Rydberg blockade on an 18-site patch of the Lieb lattice, at detuning Δ = 1.5

18 atoms sit on a square grid of spacing 1 (dots are empty):
  .  1  .  .
  .  2  3  .
  .  4  .  .
  5  6  7  8
  .  9  . 10
 11 12 13 14
  . 15  .  .
  . 16 17  .
  . 18  .  .
A radius of 1.6 blockades 32 pairs. No such pair may be doubly excited. In units of half the Rabi frequency, H = −Σ σˣᵢ − Δk on the allowed configurations, where k counts excited atoms and Δ = 1.5. Bound the lowest energy E₀.

Bounds, including those on Hψ/ψ, ⟨k⟩ and the cliques' levels, are rounded outwards (lower ones down, upper ones up). Widths come from the printed bounds.

Keeping the blockade only inside the cliques {1,2,3}, {4,5,6}, {7,8,10}, {9,12,13}, {11,15}, {14}, {16,17,18} enlarges the space, which can only lower the energy. Each clique is then a superatom whose drive grows as √size, with lowest level −(1.5 + √(2.25 + 4×3))/2 > −2.638, −(1.5 + √(2.25 + 4×2))/2 > −2.351 and −(1.5 + √(2.25 + 4×1))/2 = −2, so E₀ ≥ −5×2.638 − 2.351 − 2 = −17.541.

Off-diagonal elements are ≤ 0, so E₀ ≥ min Hψ/ψ for any ψ > 0 (Barta). The N(k) configurations with k excitations leave at most F(k) atoms free to be excited. Take ψ = 0.97ᵏ. Then Hψ/ψ (last column) is lowest for an excited set that leaves the most free:
k | N | such a set | its free atoms | F | −k/0.97 − 1.5k − 0.97F ≥
0 | 1 | {} | {1…18} | 18 | −17.46
1 | 18 | {1} | {4…18} | 15 | −17.09
2 | 121 | {8,14} | {1…6,9,11,12,15,16,17,18} | 13 | −17.68
3 | 385 | {1,8,14} | {4,5,6,9,11,12,15,16,17,18} | 10 | −17.3
4 | 603 | {1,4,8,14} | {9,11,12,15,16,17,18} | 7 | −16.92
5 | 432 | {1,4,8,9,14} | {15,16,17,18} | 4 | −16.54
6 | 111 | {1,4,8,9,14,15} | {18} | 1 | −16.16
7 | 1 | {1,4,8,9,14,15,18} | {} | 0 | −17.72
So this ψ gives E₀ ≥ −17.72. From above, ψ = 1ᵏ weights the rows by N×1ᵏ ≈ 1, 18, 121, 385, 603, 432, 111, 1. The unrounded weights give ⟨k⟩ ≥ 3.983, so E₀ ≤ −(1.5 + 2/1)⟨k⟩ ≤ −13.94.

Now let ψ be any function of k. Barta gives E₀ ≥ −16.74 if every ratio r(k) = ψ(k+1)/ψ(k) has F(k)r(k) ≤ 16.74 − 1.5k − k/r(k−1). Rounding each down:
  r(0) = 16.74/18 → 0.93
  r(1) = (16.74 − 1.5 − 1/0.93)/15 → 0.9443
  r(2) = (16.74 − 3 − 2/0.9443)/13 → 0.894
  r(3) = (16.74 − 4.5 − 3/0.894)/10 → 0.8884
  r(4) = (16.74 − 6 − 4/0.8884)/7 → 0.891
  r(5) = (16.74 − 7.5 − 5/0.891)/4 → 0.907
  r(6) = (16.74 − 9 − 6/0.907)/1 → 1.1247
and finally 16.74 − 10.5 − 7/1.1247 ≈ 0.016 ≥ 0. This is a tridiagonal eigenproblem with squared off-diagonals (k+1)F(k) = 18, 30, 39, 40, 35, 24, 7. Rayleigh's upper bound replaces F(k) by its mean (k+1)N(k+1)/N(k), giving 18, 2²×121/18 ≈ 26.9, 3²×385/121 ≈ 28.6, 4²×603/385 ≈ 25.1, 5²×432/603 ≈ 17.9, 6²×111/432 ≈ 9.25, 7²×1/111 ≈ 0.441.

Or each excited atom brings its own factor:
atoms | neighbours | factor | true occupation ≈
1, 18 | 1: {2,3} | 1.16 | 0.38
8, 14 | 8: {7,10} | 1.28 | 0.62
2, 3, 16, 17 | 2: {1,3,4} | 0.75 | 0.16
5, 11 | 5: {4,6,9} | 0.85 | 0.37
6, 12 | 6: {4,5,7,9} | 0.64 | 0.17
10 | 10: {7,8,13,14} | 0.33 | 0.01
4, 15 | 4: {2,3,5,6,7} | 1.16 | 0.14
7, 13 | 7: {4,6,8,9,10} | 0.85 | 0.11
9 | 9: {5,6,7,11,12,13} | 1.16 | 0.10
Of the 1672 configurations, none is worse than the first of these three:
  {1,4,8,9,14,15,18} excited, none free: −10.5 − 5/1.16 − 2/1.28 ≥ −16.373
  {2,5,7,11,13,16} excited, none free: −9 − 2/0.75 − 4/0.85 ≥ −16.373
  none excited, all free: −5×1.16 − 4×0.75 − 4×0.85 − 2×0.64 − 2×1.28 − 0.33 ≥ −16.370
So E₀ ≥ −16.373, against −17.72 with one factor.

Barta's and Rayleigh's bounds, each optimized separately, with parameters counted after symmetry and widths relative to the 4.0724 that driving provably gains below −10.5:
  ψ(k), from the two tridiagonal eigenvalues (7 parameters): [−16.7392, −13.9850], 68%
  a factor per excited atom (9 parameters): [−16.3688, −14.4742], 47%
  × a function of k (15 parameters, 0.1 s): [−15.7797, −14.4773], 32%
  × a factor per free atom (22 parameters, 0.2 s): [−14.9911, −14.5540], 11%
  × pair factors at distance 2 in the blockade graph (38 parameters, 0.2 s): [−14.9235, −14.5551], 9.0%
  eigenvector (all 1672 configurations): [−14.5725, −14.5724]

Elsewhere ψ(k) gives [−3.92, −3.67] at Δ = −4, [−10.93, −9.07] at Δ = 0, [−19.10, −16.14] at Δ = 2 and [−140.36, −140.02] at Δ = 20. For large Δ the ends approach −7Δ − 7/Δ and −7Δ − 0.441/Δ.